Proving Temple's hypothesis for ¹A₁g, ³Eu and ¹Eu in Be₄¹⁴⁺ (square, R = 0.8 bohr)

Two electrons move in the continuum around fixed nuclei: Be(1), Be(2), Be(3) and Be(4) go round a square of side R, where R = 0.8. In atomic units Ĥ = h₁ + h₂ + 1/r₁₂, with h = −∇²/2 − 4/r_Be(1) − 4/r_Be(2) − 4/r_Be(3) − 4/r_Be(4). Energies omit the nuclear repulsion, 4·16/0.8 + 2·16/1.1314 ≈ 108.284. The point group is D4h, with Be(1) at (0.57, 0, 0), Be(2) at (0, 0.57, 0), Be(3) at (−0.57, 0, 0) and Be(4) at (0, −0.57, 0). In each of the sectors ¹A₁g (totally symmetric), ³Eu (transforming like x) and ¹Eu, the levels are E₀ ≤ E₁ ≤ …, with each multiplet counted once. How much repulsion must a bound on E₁ keep for Temple's inequality to bound E₀?

Bounds are rounded outwards (lower ones and ρ down, upper ones up). Gaps and widths come from the printed numbers, and the gaps are rounded up.

For a normalized ψ of K symmetrized correlated Gaussians, λ = ⟨Ĥ⟩ is an upper bound and r = (Ĥ − λ)ψ is the residual. If λ < ρ ≤ E₁, then (Ĥ − E₀)(Ĥ − ρ) ≥ 0, which gives Temple's E₀ ≥ λ − ‖r‖²/(ρ − λ). Even with half its kinetic energy, h is certified to stay above −35. So with T the electrons' kinetic energy and any s > 0, Ĥ + c ≥ (T + s)/2 for c = 70 + s/2. Dividing the product by Ĥ + c discounts the residual's short wavelengths, and gives the weighted bound E₀ ≥ λ − μ(ρ + c)/(ρ − λ) for a certified μ ≥ 2⟨r|(T + s)⁻¹|r⟩. Both norms are rounded up far enough to cover the rounding of λ.

The states of h below −8.9 are counted by the eigenvalues above 1 of its Birman–Schwinger kernel. Expanding that in 1540 Sturmians, with a bound on the rest, shows that eigenvalue number 15 is at most 0.972, so there are only 14: 3×a₁g + 3×eu + b₁g + a₂u + b₂g + eg. Gaussian orbitals |i⟩ approximate those, and a₂u + 2×a₁g + b₂g + eg + 2×eu more, marked °, allow for correlation. Bounds on their residuals prove h ≥ Σ eᵢ|i⟩⟨i| − 8.9(1 − P), where P projects on all 24. These are the main ones used below, with their radius about the centre of charge and their e:

orbital | √⟨r²⟩ | e
1a₁g | 0.559 | −24.315
1eu | 0.648 | −20.987
1b₁g | 0.704 | −18.019
2a₁g | 0.85 | −13.058
1b₂g | 0.89 | −12.478
2eu | 1.2 | −10.156
3eu | 1.1 | −9.220
4eu° | 1.1 | −5.163
5eu° | 1.1 | −4.132

Without repulsion a configuration has its bare energy, the sum of its e. A state with an electron outside P is only known to lie above −24.315 − 8.9 = −33.215, a ceiling on every bound from these orbitals. Bazley's projection restores part of the repulsion: by Cauchy–Schwarz, 1/r₁₂ is at least the operator that is (Q r₁₂ Q)⁻¹ on a set Q of configurations and 0 elsewhere, so that replacement lowers every level. A bound is set either by an eigenvalue of the matrix inside Q or by something left outside. Q starts from the lowest two configurations. Each later step adds the lowest one outside if that holds the bound down, and otherwise the one that gains most at that step. The first few give a certificate: with their bare energies D on a diagonal and a rounded matrix M ≥ Q r₁₂ Q, completing squares in D + M⁻¹ − x leaves as many negative ones as there are eigenvalues below x. That is done with the exact M⁻¹ and shown rounded, without terms under 0.0005, and rounding M and x can leave it a little below the table's row for the same configurations. The conclusions use each table's last row, and not these short certificates. Each table also shows how far below λ the two bounds on E₀ fall with that ρ, rounded up.

¹A₁g has 5·6/2 (a₁g⊗a₁g) + 5·6/2 (eu⊗eu) + 1·2/2 (b₁g⊗b₁g) + 2·3/2 (a₂u⊗a₂u) + 2·3/2 (b₂g⊗b₂g) + 2·3/2 (eg⊗eg) = 40 configurations. With K = 128 (84 s), λ = −46.9537775, ‖r‖² = 1.56, s = 10, c = 75 and μ = 1.61×10⁻⁵.

added to Q | its bare energy | ρ set by | ρ | ρ − λ | Temple gap | weighted gap
nothing |  | (1eu)² | −41.98 | 4.9737775 | 0.314 | 0.0001069
(1a₁g)² | −24.315 − 24.315 = −48.630 | (1eu)² | −41.98 | 4.9737775 | 0.314 | 0.0001069
(1eu)² | −20.987 − 20.987 = −41.974 | Q's matrix | −40.59 | 6.3637775 | 0.246 | 0.0000871
(1b₁g)² | −18.019 − 18.019 = −36.038 | Q's matrix | −40.49 | 6.4637775 | 0.242 | 0.0000860
1eu 2eu | −20.987 − 10.156 = −31.143 | Q's matrix | −40.46 | 6.4937775 | 0.241 | 0.0000857
1eu 4eu° | −20.987 − 5.163 = −26.150 | Q's matrix | −40.44 | 6.5137775 | 0.240 | 0.0000855
1a₁g 2a₁g | −24.315 − 13.058 = −37.373 | Q's matrix | −40.43 | 6.5237775 | 0.240 | 0.0000854
all 40 |  | Q's matrix | −40.31 | 6.6437775 | 0.235 | 0.0000841

Dropping the repulsion already gives ρ > λ. For the first three, with x = −40.489:

rows of M | rows of M⁻¹, to four decimals | diagonal of D + M⁻¹ − x
0.730  −0.230  −0.028 | 1.5276  0.4805  0.1667 | −6.6134
−0.230  0.810  −0.227 | 0.4805  1.4784  0.3831 | −0.0066
−0.028  −0.227  0.911 | 0.1667  0.3831  1.1983 | 5.6493

The quadratic form is about −6.613(v₁ − 0.073v₂ − 0.025v₃)² + 5.653(v₃ + 0.070v₂)² + 0.0007v₂². Outside Q nothing is below 1a₁g 2a₁g at −37.373, so E₁ ≥ −40.489.

³Eu has 5·5 (a₁g⊗eu) + 5·1 (eu⊗b₁g) + 5·2 (eu⊗b₂g) + 2·2 (a₂u⊗eg) = 44 configurations. With K = 128 (53 s), λ = −44.141974, ‖r‖² = 3.29, s = 10, c = 75 and μ = 7.61×10⁻⁵.

added to Q | its bare energy | ρ set by | ρ | ρ − λ | Temple gap | weighted gap
nothing |  | 1eu 1b₁g | −39.01 | 5.131974 | 0.642 | 0.000534
1a₁g 1eu | −24.315 − 20.987 = −45.302 | 1eu 1b₁g | −39.01 | 5.131974 | 0.642 | 0.000534
1eu 1b₁g | −20.987 − 18.019 = −39.006 | Q's matrix | −38.03 | 6.111974 | 0.539 | 0.000461
1b₁g 3eu | −18.019 − 9.220 = −27.239 | Q's matrix | −38.01 | 6.131974 | 0.537 | 0.000460
1eu 1b₂g | −20.987 − 12.478 = −33.465 | Q's matrix | −38.00 | 6.141974 | 0.536 | 0.000459
1b₁g 4eu° | −18.019 − 5.163 = −23.182 | Q's matrix | −37.99 | 6.151974 | 0.535 | 0.000458
1b₁g 2eu | −18.019 − 10.156 = −28.175 | Q's matrix | −37.99 | 6.151974 | 0.535 | 0.000458
all 44 |  | Q's matrix | −37.97 | 6.171974 | 0.534 | 0.000457

Dropping the repulsion already gives ρ > λ. For the first three, with x = −38.009:

rows of M | rows of M⁻¹, to four decimals | diagonal of D + M⁻¹ − x
0.954  −0.131  −0.021 | 1.0681  0.1394  0.0347 | −6.2249
−0.131  1.040  −0.146 | 0.1394  0.9960  0.1204 | −0.0010
−0.021  −0.146  1.232 | 0.0347  0.1204  0.8265 | 11.5965

The quadratic form is about 11.597(v₃ + 0.003v₁ + 0.010v₂)² − 6.225(v₁ − 0.022v₂)² + 0.0009v₂². Outside Q nothing is below 1a₁g 2eu at −34.471, so E₁ ≥ −38.009.

¹Eu has 5·5 (a₁g⊗eu) + 5·1 (eu⊗b₁g) + 5·2 (eu⊗b₂g) + 2·2 (a₂u⊗eg) = 44 configurations. With K = 128 (47 s), λ = −43.312096, ‖r‖² = 3.82, s = 10, c = 75 and μ = 0.000137.

added to Q | its bare energy | ρ set by | ρ | ρ − λ | Temple gap | weighted gap
nothing |  | 1eu 1b₁g | −39.01 | 4.302096 | 0.888 | 0.001147
1a₁g 1eu | −24.315 − 20.987 = −45.302 | 1eu 1b₁g | −39.01 | 4.302096 | 0.888 | 0.001147
1eu 1b₁g | −20.987 − 18.019 = −39.006 | Q's matrix | −37.46 | 5.852096 | 0.653 | 0.000879
1b₁g 2eu | −18.019 − 10.156 = −28.175 | Q's matrix | −37.44 | 5.872096 | 0.651 | 0.000877
1eu 2a₁g | −20.987 − 13.058 = −34.045 | Q's matrix | −37.43 | 5.882096 | 0.650 | 0.000876
1a₁g 3eu | −24.315 − 9.220 = −33.535 | Q's matrix | −37.41 | 5.902096 | 0.648 | 0.000873
1a₁g 5eu° | −24.315 − 4.132 = −28.447 | Q's matrix | −37.40 | 5.912096 | 0.647 | 0.000872
all 44 |  | Q's matrix | −37.29 | 6.022096 | 0.635 | 0.000858

Dropping the repulsion already gives ρ > λ. For the first three, with x = −37.444:

rows of M | rows of M⁻¹, to four decimals | diagonal of D + M⁻¹ − x
0.629  −0.189  −0.006 | 1.7288  0.4610  0.0449 | −6.1292
−0.189  0.719  −0.105 | 0.4610  1.5302  0.1250 | −0.0318
−0.006  −0.105  1.308 | 0.0449  0.1250  0.7748 | 10.0438

The quadratic form is about 10.044(v₃ + 0.004v₁ + 0.012v₂)² − 6.129(v₁ − 0.075v₂)² + 0.0013v₂². Outside Q nothing is below 1a₁g 2eu at −34.471, so E₁ ≥ −37.444, against the table's −37.44.

Below, E₀ is enclosed by λ and the smallest gap. Separate Ritz calculations bound E₁ from above. The width of E₀'s enclosure is given relative to the ionization energy (the ion's ground energy, from a separate trial function, less this level's upper bound: −24.313 + 46.953 = 22.640 for ¹A₁g, −24.313 + 44.141 = 19.828 for ³Eu, −24.313 + 43.312 = 18.999 for ¹Eu).

sector | leading configurations of E₀ → E₁ (uncertified) | E₀ | width | E₁ | E₁ − E₀
¹A₁g | (1a₁g)² (98%) → (1eu)² (97%) | [−46.9538616, −46.9537775] | 0.00037% | [−40.31, −40.124] | [6.643, 6.830]
³Eu | 1a₁g 1eu (over 99%) → 1eu 1b₁g (over 99%) | [−44.142431, −44.141974] | 0.0023% | [−37.97, −37.921] | [6.171, 6.222]
¹Eu | 1a₁g 1eu (98%) → 1eu 1b₁g (97%) | [−43.312954, −43.312096] | 0.0045% | [−37.29, −36.963] | [6.022, 6.350]

The second Ritz value of ψ's Gaussians, −37.908 in ³Eu, is above E₁ and would be a false ρ. The lowest triplet is ³Eu, as the same methods give ³B₁g ≥ −41.103, ³A₂g ≥ −40.738, ³A₂u ≥ −37.839 and at least −36.210 in every other sector.